Boundary terms in a cluster bound for the extended Hubbard model on the square lattice at n = 1/2

Spin-½ electrons move on an infinite two-dimensional lattice. The bond vectors, in the lattice basis, are (1,0), (0,1). Each site has four bonds.

  H = Σ_bonds [−t T_ij + V n_i n_j] + Σ_sites U d_i,

with T_ij = Σ_σ (c†_iσ c_jσ + h.c.), n_i = n_i↑ + n_i↓ and d_i = n_i↑ n_i↓. Here t = 1, V = 1.5 and U = 6. There are n = 1/2 electrons per site, and e is the ground-state energy per site.

Take the cluster 00 01 02 11, with sites numbered 1 to 4 in that order. Sites are named by position, so 10 is the site at (1,0). Which equalities between the means of equivalent operators raise its lower bound on e most, starting from equal weights?

Bounds are rounded outwards (lower ones down, upper ones up). Gaps and percentages come from the printed numbers.

Averaging a ground state over the lattice's symmetries keeps its energy and gives equivalent terms equal means. So if a cluster operator h has the same total coefficient, for each type of term, as one cell of H − μ Σ n_i, then e − 0.5μ = ⟨h⟩, which is at least the lowest level λ of h over all sectors of particle number and Sᶻ. Each bound has its own best μ, and a cluster's means refer to a mixture of the lowest states of h with the right density. The cluster has the bonds 12 23 24. Equal weights give
  h = −(2/3)(T_12 + T_23 + T_24) + 1.5(d_1 + d_2 + d_3 + d_4) + (n_1 n_2 + n_2 n_3 + n_2 n_4) − μ[0.25(n_1 + n_2 + n_3 + n_4)],
and e ≥ −1.4418 at μ ≈ 0.00. The largest sector has 36 states. Some of the means that should agree are (uncertified)
  d_1 0.015, d_2 0.136, d_4 0.015;
  n_1 0.429, n_2 0.713, n_4 0.429.

Upper bounds come from trial states. Uncorrelated sites, filled at random so as to minimize just the on-site terms, have energy 0.75. A Hartree–Fock state in a quadrupled cell (local spins up to 0.41, hardly any net spin, densities that differ by up to 0.69 on equivalent sites) gives e ≤ −0.4099. Separate strips holding 7/8 of the bonds, in matrix-product states of bond dimension 120, give e ≤ −0.4307. A gap is the distance from a lower bound to −0.4307, relative to the energy 0.75 + 0.4307 = 1.1807 gained over the uncorrelated sites.

If operators F and G are equivalent in the lattice, a multiple of F − G may be added to h, and the best one forces ⟨F⟩ = ⟨G⟩. Below, operators are averaged over the permutations generated by (1 3). We write X_ij = Σ_σ (c†_iσ c_jσ + h.c.) n_i,−σ. For the three types of operator whose means disagree most, among simple ones on up to three orbitals, imposing just the most violated relation gives
  n_2 − n_4, with mean 0.284: e ≥ −1.4092;
  X_21 − X_42, with mean 0.267: e ≥ −1.3962;
  d_2 − d_4, with mean 0.121: e ≥ −1.3579.
Each step below makes such trials and keeps the best, reoptimizing all coefficients. An arrow is a translation, and ~ another symmetry.
step | F | G | their sites | ⟨F⟩, ⟨G⟩ before | both after | lower bound | its rise as a share of the starting gap
1 | d_2 | d_4 | 01 → 11 | 0.136, 0.015 | 0.065 | −1.3579 | 8.3%
2 | X_41 | X_14 | 11 00 ~ 00 11 | 0.276, 0.126 | 0.182 | −1.3121 | 4.5%
3 | d_2 | d_1 | 01 → 00 | 0.043, 0.029 | 0.036 | −1.3084 | 0.4%
4 | n_4 | n_2 | 11 → 01 | 0.503, 0.492 | 0.495 | −1.3083 | 0.01%
5 | n_1 | n_2 | 00 → 01 | 0.505, 0.495 | 0.500 | −1.3082 | 0.01%

At step 2 the largest mismatch, 0.233 between Y_24 and Y_12 (with Y_ij = Σ_σ (c†_iσ c_jσ + h.c.)(n_i,−σ − n_j,−σ)²), would have gained 0.0242, against 0.0458 for the one kept. Step 2 brings in operators that h did not contain. Rounded to three decimals, the final certificate, at μ = −0.56, adds to h
  2.281(d_2 − d_4) + 0.47(X_41 − X_14) + 0.603(d_2 − d_1) + 0.013(n_4 − n_2) + 0.025(n_1 − n_2).
With 0, 1, 2, … electrons the lowest levels are about 0.00, −1.028, −1.028, −1.026, −0.78, 0.48, 1.95, 8.46, 19.12. The proved minimum gives e ≥ −1.0282 − 0.56 × 0.5 = −1.3082.

Optimizing the weights of H's terms imposes 6 relations and gives −1.3082. Whole families, with S_i the spin at i, P_ij = c†_i↑ c†_i↓ c_j↓ c_j↑ + h.c., S_ij = ½ c†_i σ c_j + h.c. (σ being the Pauli matrices) and R_kij = c†_k↑ c†_k↓ (c_i↓ c_j↑ + c_j↓ c_i↑) + h.c., add next to nothing to that. The trials were of S_i·S_j, P_ij, X_ij, Y_ij, n_i d_j, d_i d_j, n_k T_ij, S_k·S_ij, R_kij, d_k T_ij, n_k S_i·S_j and d_k S_i·S_j, alone and in combination.

The gap 0.8775 of the best bound splits among the terms of H by the difference of their uncertified means:
term | coefficient per site | mean in the bound | in the best trial state | part of the gap
d_i | 6 | 0.03616 | 0.01758 | −0.1115
T_ij | −2 | 0.97639 | 0.52266 | 0.9075
n_i n_j | 3 | 0.14256 | 0.16971 | 0.0815

Result: −1.3082 ≤ e ≤ −0.4307, a gap of 74%. The lower bound comes from step 5, as worked above. The best mean-field energy found, −0.4099, is too high by 0.0208 to 0.8983.